Forces and potentials from energy bounds for ¹Σ⁺, ³Σ⁺ and ³Π in BHeH⁶⁺ (line, R = 1.5 bohr)

Two electrons move in the continuum around fixed nuclei: He, B and H lie on a line in that order, with spacing R, where R = 1.5. In atomic units Ĥ = h₁ + h₂ + 1/r₁₂, with h = −∇²/2 − 2/r_He − 5/r_B − 1/r_H. Energies omit the nuclear repulsion, 5/1.5 + 10/1.5 + 2/3 ≈ 10.667. The point group is C∞v, of whose rotations about the z axis only multiples of 45° are used to sort the states. In each of the sectors ¹Σ⁺ (totally symmetric), ³Σ⁺ and ³Π (transforming like x), the levels are E₀ ≤ E₁ ≤ …, with each multiplet counted once. What does an enclosure of E₀ prove about the exact state?

Bounds are rounded outwards (lower ones and ρ down, upper ones up), and the factor 2λ + 2c − s is rounded up. Relative widths come from the printed numbers.

Certified lower bounds on the levels of h include −14.504 (1σ), −6.029 (2σ), −5.039 (3σ), −4.952 (1π), −4.131 (4σ), −3.157 (2π) and −2.658 (3π). Their sums bound the levels of Ĥ, as the repulsion is positive. Bazley's projection, 1/r₁₂ ≥ (Q r₁₂ Q)⁻¹ with Q spanned by the pairs of 29 orbitals, restores part of it:

sector | some low configurations without repulsion | Bazley's E₀ ≥ | Bazley's E₁ ≥
¹Σ⁺ | (1σ)² −29.008, 1σ 2σ −20.533, 1σ 3σ −19.543 | −26.286 | −19.625
³Σ⁺ | 1σ 2σ −20.533, 1σ 3σ −19.543, 1σ 4σ −18.635 | −19.679 | −18.578
³Π | 1σ 1π −19.456, 1σ 2π −17.661, 1σ 3π −17.162 | −18.363 | −17.012

A normalized ψ of K correlated Gaussians has λ = ⟨Ĥ⟩ and r = (Ĥ − λ)ψ. Even with half its kinetic energy, h is certified to stay above −30. So with T the electrons' kinetic energy and any s > 0, Ĥ + c ≥ (T + s)/2 for c = 60 + s/2. Given ρ ≤ E₁ and μ ≥ ⟨r|(Ĥ + c)⁻¹|r⟩, the weighted Temple inequality bounds λ − E₀ by ε = μ(ρ + c)/(ρ − λ). Where Bazley's bound on E₀ is closer, ε is the distance to that. The part χ of ψ orthogonal to the exact state lies above ρ and has ⟨χ|Ĥ − E₀|χ⟩ ≤ ε, so ‖χ‖² ≤ b = ε/(ρ − λ) and ⟨χ|T|χ⟩ ≤ τ = 2ε + (2λ + 2c − s)b. By hydrogen's inequality ⟨χ|1/r|χ⟩ ≤ ‖χ‖‖∇χ‖, its 1/r₁₂ is at most √(bτ), and its Σ1/r over both electrons twice that. For an operator A ≥ 0, √⟨A⟩ obeys the triangle inequality, so the exact mean lies between the two values (√⟨ψ|A|ψ⟩ ± √⟨χ|A|χ⟩)², once the larger is divided by 1 − b. Each step is rounded outwards, with μ covering the rounding of λ, and each ± has one more unit in its last digit for the rounding of the root before it.

¹Σ⁺ has ρ = −19.625, s = 20 and c = 70. Some smaller bases give:

K | λ | μ | ε | b | τ | √(T in ψ) ± √τ | exact T
16 | −26.0329 | 0.00363 | 0.0286 | 0.00447 | 0.361 | 4.692 ± 0.602 | [16, 29]
32 | −26.03445 | 0.000422 | 0.00332 | 0.000518 | 0.0419 | 4.692 ± 0.206 | [20.1, 24.1]
64 | −26.034624 | 2.92×10⁻⁵ | 0.000230 | 3.59×10⁻⁵ | 0.00290 | 4.6921 ± 0.0540 | [21.5, 22.6]

At K = 128 (14 s), λ = −26.0346347 and μ = 2.72×10⁻⁶. Rounding up, ε = 0.0000214, b = 0.0000214/6.4096347 = 3.34×10⁻⁶, τ = 2·0.0000214 + 67.94·3.34×10⁻⁶ = 0.000270 and √(bτ) = 3.01×10⁻⁵.

A | mean in ψ | its root ± √(bound in χ) | exact mean | relative width
T | 22.01605 | 4.6921 ± 0.0166 | [21.86, 22.18] | 1.5%
1/r₁₂ | 2.812856 | 1.67716 ± 0.00550 | [2.794, 2.832] | 1.4%
Σ1/r_He | 1.338869 | 1.15710 ± 0.00777 | [1.320, 1.357] | 2.8%
Σ1/r_B | 9.371139 | 3.06123 ± 0.00777 | [9.323, 9.419] | 1.0%
Σ1/r_H | 1.330109 | 1.15330 ± 0.00777 | [1.312, 1.349] | 2.8%

³Σ⁺ has ρ = −18.578, s = 20 and c = 70. Some smaller bases give:

K | λ | μ | ε | b | τ | √(T in ψ) ± √τ | exact T
32 | −19.667 | 0.00480 | 0.012 | 0.0111 | 0.920 | 3.885 ± 0.961 | [8, 24]
64 | −19.6697 | 0.000478 | 0.0093 | 0.00852 | 0.706 | 3.885 ± 0.842 | [9, 23]
128 | −19.66991 | 4.48×10⁻⁵ | 0.00211 | 0.00194 | 0.161 | 3.885 ± 0.403 | [12.1, 18.5]

At K = 256 (42 s), λ = −19.669934 and μ = 6.44×10⁻⁶. Rounding up, ε = 0.000304, b = 0.000304/1.091934 = 0.000279, τ = 2·0.000304 + 80.67·0.000279 = 0.0232 and √(bτ) = 0.00255.

A | mean in ψ | its root ± √(bound in χ) | exact mean | relative width
T | 15.0919 | 3.885 ± 0.154 | [13.9, 16.4] | 17%
1/r₁₂ | 0.81496 | 0.9028 ± 0.0506 | [0.72, 0.91] | 23%
Σ1/r_He | 2.56883 | 1.6028 ± 0.0716 | [2.34, 2.81] | 18%
Σ1/r_B | 5.87772 | 2.4244 ± 0.0716 | [5.53, 6.24] | 12%
Σ1/r_H | 1.05052 | 1.0249 ± 0.0716 | [0.90, 1.21] | 30%

³Π has ρ = −17.012, s = 20 and c = 70 (its Gaussians also reach ³Φ, which Bazley's bound puts above −16.744). Some smaller bases give:

K | λ | μ | ε | b | τ | √(T in ψ) ± √τ | exact T
32 | −18.3457 | 0.00144 | 0.0173 | 0.0130 | 1.12 | 3.87 ± 1.07 | [7, 25]
64 | −18.34639 | 0.000241 | 0.00957 | 0.00718 | 0.618 | 3.868 ± 0.788 | [9, 22]
128 | −18.34647 | 5.00×10⁻⁵ | 0.00199 | 0.00150 | 0.129 | 3.868 ± 0.361 | [12.2, 18.0]

At K = 256 (67 s), λ = −18.346493 and μ = 1.40×10⁻⁵. Rounding up, ε = 0.000556, b = 0.000556/1.334493 = 0.000417, τ = 2·0.000556 + 83.31·0.000417 = 0.0359 and √(bτ) = 0.00387.

A | mean in ψ | its root ± √(bound in χ) | exact mean | relative width
T | 14.9594 | 3.868 ± 0.191 | [13.5, 16.5] | 20%
1/r₁₂ | 1.03931 | 1.0195 ± 0.0624 | [0.91, 1.18] | 26%
Σ1/r_He | 1.30196 | 1.1410 ± 0.0881 | [1.10, 1.52] | 32%
Σ1/r_B | 6.10199 | 2.4702 ± 0.0881 | [5.67, 6.55] | 14%
Σ1/r_H | 1.23133 | 1.1097 ± 0.0881 | [1.04, 1.44] | 32%

The total energy E is E₀ ∈ [λ − ε, λ] plus the centres' own [10.6666, 10.6667]. The virial theorem gives the force on a uniform stretch, −R dE/dR = E + ⟨T⟩:

state | E | E + ⟨T⟩ | dE/dR | the frame tends to
¹Σ⁺ | [−15.3681, −15.3679] | [6.4919, 6.8121] | [−4.55, −4.32] | expand
³Σ⁺ | [−9.0037, −9.0032] | [4.8963, 7.3968] | [−5.0, −3.2] | expand
³Π | [−7.6805, −7.6797] | [5.8195, 8.8203] | [−5.9, −3.8] | expand

The exact means are ordered (with chains of overlapping ones in braces) as follows.
T: {³Π, ³Σ⁺} < ¹Σ⁺
1/r₁₂: {³Σ⁺, ³Π} < ¹Σ⁺
Σ1/r_He: {³Π, ¹Σ⁺} < ³Σ⁺
Σ1/r_B: {³Σ⁺, ³Π} < ¹Σ⁺
Σ1/r_H: {³Σ⁺, ³Π, ¹Σ⁺}, where ³Σ⁺ lies below ¹Σ⁺